Magnetization steps of spins 3/2 on a pentagonal prism

All 10 sites have spin s = 3/2. H = Σ J Sᵢ·Sⱼ over 15 bonds:
J = 3 on 1–2, 1–5, 2–3, 3–4, 4–5, 6–7, 6–10, 7–8, 8–9, 9–10
J = 1 on 1–6, 2–7, 3–8, 4–9, 5–10
Bound the lowest energy E(S) of each total spin. With M the total Sᶻ, which M are provably the ground state's in H − hM?

Bounds on E(S) are rounded outwards (lower ones down, upper ones up), and the largest ε is rounded up. Gaps, steps and percentages come from the printed numbers.

The polarized state has E(15) = 10×6.75 + 5×2.25 = 78.75. A magnon Σ uᵢS⁻ᵢ lowers this by ε if εuᵢ = Σⱼ J sⱼ(uᵢ − uⱼ). Here Σⱼ J sⱼ is 10.5 on every site, which leads to ε(ε − 3)(ε² − (45/2)ε + 405/4)²(ε² − (57/2)ε + 711/4)² = 0. The largest ε is the top root of ε² − (57/2)ε + 711/4, just under 19.2812 (2-fold). With each spin split into 2s spins 1/2, magnons are bosons whose hard cores and SᶻSᶻ repulsion (J > 0) only raise the energy, so E(15 − k) ≥ 78.75 − 19.2812k, and ε is the saturation field.

For S = 4, split H − 7M into solvable pieces, whose minima add up to a lower bound. S(A) sums the spins on the sites A, and a ⊗ b → c gives the sizes of two spins and of their sum. M′ is a piece's own M:
  2.5 S₁·S₂ − 2.5M′ is least at 3/2 ⊗ 3/2 → 0: 2.5×(−3.75) − 2.5×0 = −9.375; likewise S₁·S₅, S₂·S₃, S₃·S₄, S₄·S₅, S₆·S₇, S₆·S₁₀, S₇·S₈, S₈·S₉ and S₉·S₁₀
  0.5 S(1,7)·S(2,6) − M′ is least at 3 ⊗ 3 → 1: 0.5×(−11) − 1×1 = −6.5; likewise S(1,10)·S(5,6), S(2,8)·S(3,7), S(3,9)·S(4,8) and S(4,10)·S(5,9)
Bonds in several pieces get their full J: 2.5 + 0.5 = 3 on 1–2; 2×0.5 = 1 on 1–6 (and bonds equivalent by symmetry). The pieces' fields total 2×2.5 + 2×1 = 7 on every site. The sum is −10×9.375 − 5×6.5 = −126.25, so at M = S, E(S) ≥ −126.25 + 7S.

A moment bound minimizes ⟨H⟩ requiring only ⟨O†O⟩ ≥ 0 for spin polynomials O of a given degree (at degree 3, scalars and vectors on connected sites), and that S² acts as S(S+1) in the moments used. From degree 2 it also uses two facts about a sector's lowest state: ⟨[H, Sᵢ·Sⱼ×Sₖ]⟩ = 0, and ⟨[O, [H, O]]⟩ ≥ 0 for O = Σ c Sᵢ·Sⱼ. At S = 4 the sizes are 5 (<0.1 s), 76 (0.1 s) and 375 (0.5 s) moments. Certified bounds on E(S), with the pieces retuned for each S:
S | multiplets | magnons ≥ | pieces ≥ | degree 1 ≥ | degree 2 ≥ | degree 3 ≥ | trial ≤
14 | 9 | 59.46 | 57.75 | 25.20 | 58.39 | 59.28 | 59.47
13 | 45 | 40.18 | 36.75 | 7.20 | 39.39 | 40.46 | 41.24
12 | 165 | 20.90 | 16.25 | −9.51 | 21.72 | 22.98 | 24.18
11 | 485 | 1.62 | −3.75 | −24.93 | 5.37 | 6.79 | 8.30
10 | 1197 | −17.66 | −23.75 | −39.07 | −9.64 | −8.14 | −6.37
9 | 2553 | −36.94 | −37.75 | −51.93 | −23.33 | −21.79 | −19.79
8 | 4785 | −56.22 | −51.75 | −63.49 | −35.69 | −34.14 | −31.98
7 | 7965 | −75.50 | −65.25 | −73.78 | −46.70 | −45.18 | −42.91
6 | 11,845 | −94.79 | −78.25 | −82.78 | −56.37 | −54.87 | −52.59
5 | 15,753 | −114.07 | −91.25 | −90.49 | −64.65 | −63.20 | −61.00
4 | 18,657 | −133.35 | −98.25 | −96.92 | −71.51 | −70.13 | −68.10
3 | 19,425 | −152.63 | −101.25 | −102.06 | −76.91 | −75.64 | −73.92
2 | 17,225 | −171.91 | −101.25 | −105.91 | −80.92 | −79.73 | −78.41
1 | 11,925 | −191.19 | −101.25 | −108.48 | −83.54 | −82.41 | −81.57
0 | 4269 | −210.47 | −101.25 | −109.77 | −84.81 | −83.70 | −83.33

Relative to the spectrum's width, about 78.75 + 83.33 = 162.08, the worst gaps to the trial energies are 78% for magnons (at S = 0), 19% for pieces (at S = 5), 21% for degree 1 (at S = 14), 2.3% for degree 2 (at S = 7) and 1.4% for degree 3 (at S = 6).

M = S is lowest wherever its trial energy − hS is below the lower bound − hS′ of every other spin S′. That proves these steps below saturation:
  M = 0 between h = 0 and −82.41 + 83.33 = 0.92
  M = 14 between h = 59.47 − 40.46 = 19.01 and 78.75 − 59.47 = 19.28
The widest of these, at M = 0, spans 4.8% of the saturation field. The table leaves M = 1, 2, 3, 4, 5, 6, 7, 8, 9, 10, 11, 12 and 13 undecided.